Testing seven moments of two boson modes

The a are boson annihilation operators. Does any state have these means?
  (a) ⟨a₁⟩ = 1.16, ⟨a₁a₂²⟩ = −0.3, ⟨a₁†a₁⟩ = 0.78, ⟨a₁²a₂²⟩ = 0.5, ⟨a₁†a₁²⟩ = −0.36, ⟨a₁†²a₁²⟩ = 0.86, ⟨a₂†²a₂²⟩ = 0.2
  (b) ⟨a₁⟩ = 0, ⟨a₁a₂²⟩ = −0.2, ⟨a₁†a₁⟩ = 0.98, ⟨a₁²a₂²⟩ = 0.9, ⟨a₁†a₁²⟩ = −0.1, ⟨a₁†²a₁²⟩ = 2.24, ⟨a₂†²a₂²⟩ = 0.1
  (c) ⟨a₁⟩ = −0.98, ⟨a₁a₂²⟩ = 0.4, ⟨a₁†a₁⟩ = 0.62, ⟨a₁²a₂²⟩ = 0, ⟨a₁†a₁²⟩ = 0.14, ⟨a₁†²a₁²⟩ = 0.02, ⟨a₂†²a₂²⟩ = 0.12
  (d) ⟨a₁⟩ = 0.6, ⟨a₁a₂²⟩ = 0, ⟨a₁†a₁⟩ = 1.25, ⟨a₁²a₂²⟩ = 0, ⟨a₁†a₁²⟩ = 0.6, ⟨a₁†²a₁²⟩ = 0.8, ⟨a₂†²a₂²⟩ = 0.2

(a) For A = x₁·a₁† + x₂·a₁†² + x₃·a₂² with real x, every state has ⟨A†A⟩ = xᵀMx ≥ 0. Here Mᵢⱼ is the real part of ⟨Oᵢ†Oⱼ⟩, for the operators O in A. The given means are real, so the adjoint of each operator has the same mean:
  M₁₁ = 1 + ⟨a₁†a₁⟩; M₁₂ = 2⟨a₁⟩ + ⟨a₁†a₁²⟩; M₁₃ = ⟨a₁a₂²⟩
  M₂₂ = 2 + 4⟨a₁†a₁⟩ + ⟨a₁†²a₁²⟩; M₂₃ = ⟨a₁²a₂²⟩
  M₃₃ = ⟨a₂†²a₂²⟩
With the given numbers, M = [[1.78, 1.96, −0.3], [1.96, 5.98, 0.5], [−0.3, 0.5, 0.2]]. No principal 2 × 2 minor is negative. Completing squares,
  50xᵀMx = (5/2)(−3x₁ + 5x₂ + 2x₃)² + (1/266)(133x₁ + 271x₂)² − (5266/133)x₂².

The squared forms are independent, so a negative coefficient makes xᵀMx negative for some x, and no state has these means. For example, A = 2a₁† − a₁†² + 4a₂² demands 6 − 8⟨a₁⟩ + 8⟨a₁†a₁⟩ + 16⟨a₁a₂²⟩ − 4⟨a₁†a₁²⟩ − 8⟨a₁²a₂²⟩ + ⟨a₁†²a₁²⟩ + 16⟨a₂†²a₂²⟩ ≥ 0, but 6 − 8·1.16 + 8·0.78 + 16·(−0.3) − 4·(−0.36) − 8·0.5 + 0.86 + 16·0.2 = −0.34.

(b) With the given numbers, M = [[1.98, −0.1, −0.2], [−0.1, 8.16, 0.9], [−0.2, 0.9, 0.1]]. Completing squares,
  50xᵀMx = 5(−2x₁ + 9x₂ + x₃)² + (1/3)(85x₁ + 3x₂)² − (6988/3)x₁².

No state has these means: A = a₁† − a₁†² + 7a₂² demands 3 − 4⟨a₁⟩ + 5⟨a₁†a₁⟩ + 14⟨a₁a₂²⟩ − 2⟨a₁†a₁²⟩ − 14⟨a₁²a₂²⟩ + ⟨a₁†²a₁²⟩ + 49⟨a₂†²a₂²⟩ ≥ 0, but 3 + 5·0.98 + 14·(−0.2) − 2·(−0.1) − 14·0.9 + 2.24 + 49·0.1 = −0.16.

(c) With the given numbers, M = [[1.62, −1.82, 0.4], [−1.82, 4.5, 0], [0.4, 0, 0.12]]. Completing squares,
  50xᵀMx = (2/3)(10x₁ + 3x₃)² + (1/129)(43x₁ − 273x₂)² − (15168/43)x₂².

No state has these means: A = 2a₁† + a₁†² − 4a₂² demands 6 + 8⟨a₁⟩ + 8⟨a₁†a₁⟩ − 16⟨a₁a₂²⟩ + 4⟨a₁†a₁²⟩ − 8⟨a₁²a₂²⟩ + ⟨a₁†²a₁²⟩ + 16⟨a₂†²a₂²⟩ ≥ 0, but 6 + 8·(−0.98) + 8·0.62 − 16·0.4 + 4·0.14 + 0.02 + 16·0.12 = −0.78.

(d) With the given numbers, M = [[2.25, 1.8, 0], [1.8, 7.8, 0], [0, 0, 0.2]]. Completing squares,
  20xᵀMx = 4x₃² + (9/5)(5x₁ + 4x₂)² + (636/5)x₂².

No square has a negative coefficient, which proves nothing by itself. But the means are those of (3a₁† − a₂† + 2a₁†² + a₂†²)|0⟩, of squared norm 20.